Testing the textbook uncertainty estimate for a linear-plus-cubic potential in four dimensions

(a) A particle in four dimensions has H = −∇² + V with V = r³/2 + r/4 (ħ²/2m = 1). E₀ is its lowest energy with angular momentum ℓ = 1. The kinetic energy here is at least 9/⟨r²⟩. Let C be the minimum over s > 0 of F = 9/s² + V(s). Prove or refute the claim E₀ ≥ C.
(b) As in (a), with V = r³/2 + r.
(c) As in (a), with V = r³/2 + 2r.

Bounds, including those on C, are rounded outwards (lower ones down, upper ones up). Gaps and percentages come from the rounded numbers as printed.

(a) Writing ψ = rYf(r), with Y a spherical harmonic, makes f a radial function in 6 dimensions, with ∇²f = f″ + 5f′/r and weight r⁵.

Jensen's inequality would settle it if V were convex in r², but r/4 is concave in it. Here F = s³/2 + s/4 + 9/s², and
  s²(F − 89/15) = s⁵/2 + s³/4 − 89s²/15 + 9 = (s − 8/5)²(s³/2 + 8s²/5 + 409s/100 + 397/375) + 2(s − 664/375)² + 2713/140625 ≥ 0
while F(5/3) = 125/54 + 5/12 + 81/25 = 16123/2700 < 5.972. So C is at most that, and at least 89/15 > 5.933.

For real W(r), integrating ‖f′ + Wf‖² by parts gives H = A†A + U, with A = d/dr + W and U = V + div W − W², where div W = W′ + 5W/r (it is enough to treat f that vanish near r = 0). As A†A ≥ 0, E₀ ≥ inf U, and a number lies under U if the difference can be written with no negative term. With W = kr + b + a/r, U = r³/2 − k²r² + (1/4 − 2bk)r − 2ak − b² + 6k + (5b − 2ab)/r + (4a − a²)/r², and inf U is largest near a = 0.428, b = −0.828 and k = 1.51. For W = 3r/2 − 13/15 + 1/(2r),
  div W = 9 − 13/(3r) + 2/r² and W² = 9r²/4 − 13r/5 + 1013/450 − 13/(15r) + 1/(4r²)
  U = r³/2 − 9r²/4 + 57r/20 + 3037/450 − 52/(15r) + 7/(4r²)
  r²(U − 2749/450) = r⁵/2 − 9r⁴/4 + 57r³/20 + 16r²/25 − 52r/15 + 7/4 = (r − 5/3)²[(r − 1)²(r/2 + 13/42) + (3/28)(r − 17/10)²] + (13/432)(r − 1)² ≥ 0
so E₀ ≥ 2749/450 > 6.108. That exceeds C, so the claim is true here.

Upper bound. The mean energy of any trial state is at least E₀. The state f = e^(−a²r²/2) has ⟨rⁿ⁺²⟩/⟨rⁿ⟩ = (n + 6)/(2a²) and ⟨r⟩ = 15√π/(16a), and kinetic energy 3a². So ⟨H⟩ = 3a² + 105√π/(64a³) + 15√π/(64a), which has a minimum near a = 1.09, and a = 13/12 gives E₀ ≤ 169/48 + 2835√π/2197 + 45√π/208 < 6.192.

So 6.108 ≤ E₀ ≤ 6.192, a gap of 1.4% of the height above the bottom of the well. Numerically (uncertified) E₀ ≈ 6.1810. On the same scale the lower bound misses it by 1.2%, and the upper by 0.18%. C ≈ 5.9600 lies below the numerical E₀ by 3.6% of that scale.

(b) Jensen's inequality would settle it if V were convex in r², but r is concave in it. Here F = s³/2 + s + 9/s², and
  s²(F − 357/50) = s⁵/2 + s³ − 357s²/50 + 9 = s(s − 31/20)²(s²/2 + 31s/20 + 3683/800) + (13631/4000)(s − 13/8)² + 4697s/320000 + 361/256000 ≥ 0
while F(8/5) = 256/125 + 8/5 + 225/64 = 57309/8000 < 7.1637. So C is at most that, and at least 357/50 = 7.14.

With W = kr + b + a/r, U = r³/2 − k²r² + (1 − 2bk)r − 2ak − b² + 6k + (5b − 2ab)/r + (4a − a²)/r², and inf U is largest near a = 0.316, b = −0.596 and k = 1.49. For W = 3r/2 − 5/8 + 7/(20r),
  div W = 9 − 25/(8r) + 7/(5r²) and W² = 9r²/4 − 15r/8 + 461/320 − 7/(16r) + 49/(400r²)
  U = r³/2 − 9r²/4 + 23r/8 + 2419/320 − 43/(16r) + 511/(400r²)
  r²(U − 29/4) = r⁵/2 − 9r⁴/4 + 23r³/8 + 99r²/320 − 43r/16 + 511/400 = (r − 7/4)²[(1/2)r(r − 1)² + (1/2)(r − 29/32)² + 2329/358400] + 9r²/5600 + 213r/12800 ≥ 0
so E₀ ≥ 29/4 = 7.25. That exceeds C, so the claim is true here.

Upper bound. The state f = e^(−a²r²/2) has ⟨rⁿ⁺²⟩/⟨rⁿ⟩ = (n + 6)/(2a²) and ⟨r⟩ = 15√π/(16a), and kinetic energy 3a². So ⟨H⟩ = 3a² + 105√π/(64a³) + 15√π/(16a), which has a minimum near a = 1.13, and a = 9/8 gives E₀ ≤ 243/64 + 280√π/243 + 5√π/6 < 7.3163.

So 7.2500 ≤ E₀ ≤ 7.3163, a gap of 0.91% of the height above the bottom of the well. Numerically (uncertified) E₀ ≈ 7.31121. On the same scale the lower bound misses it by 0.84%, and the upper by 0.070%. C ≈ 7.15613 lies below the numerical E₀ by 2.1% of that scale.

(c) Jensen's inequality would settle it if V were convex in r², but 2r is concave in it. Here F = s³/2 + 2s + 9/s², and
  s²(F − 217/25) = s⁵/2 + 2s³ − 217s²/25 + 9 = (s − 3/2)²(s³/2 + 3s²/2 + 43s/8 + 743/192) + (961/4800)(s − 75/62)² ≥ 0
while F(3/2) = 27/16 + 3 + 4 = 139/16 = 8.6875. So C is at most that, and at least 217/25 = 8.68.

With W = kr + b + a/r, U = r³/2 − k²r² + (2 − 2bk)r − 2ak − b² + 6k + (5b − 2ab)/r + (4a − a²)/r², and inf U is largest near a = 0.195, b = −0.331 and k = 1.49. For W = 3r/2 − 7/20 + 1/(5r),
  div W = 9 − 7/(4r) + 4/(5r²) and W² = 9r²/4 − 21r/20 + 289/400 − 7/(50r) + 1/(25r²)
  U = r³/2 − 9r²/4 + 61r/20 + 3311/400 − 161/(100r) + 19/(25r²)
  r²(U − 1741/200) = r⁵/2 − 9r⁴/4 + 61r³/20 − 171r²/400 − 161r/100 + 19/25 = (r − 4/5)²[(r − 9/5)²(r/2 + 547/1620) + r²/81 + r/180] + (1/16)(r − 122/125)² + 19/62500 ≥ 0
so E₀ ≥ 1741/200 = 8.705. That exceeds C, so the claim is true here.

Upper bound. The state f = e^(−a²r²/2) has ⟨rⁿ⁺²⟩/⟨rⁿ⟩ = (n + 6)/(2a²) and ⟨r⟩ = 15√π/(16a), and kinetic energy 3a². So ⟨H⟩ = 3a² + 105√π/(64a³) + 15√π/(8a), which has a minimum near a = 1.17, and a = 7/6 gives E₀ ≤ 49/12 + 405√π/392 + 45√π/28 < 8.7632.

So 8.7050 ≤ E₀ ≤ 8.7632, a gap of 0.66% of the height above the bottom of the well. Numerically (uncertified) E₀ ≈ 8.76121. On the same scale the lower bound misses it by 0.64%, and the upper by 0.023%. C ≈ 8.68744 lies below the numerical E₀ by 0.84% of that scale.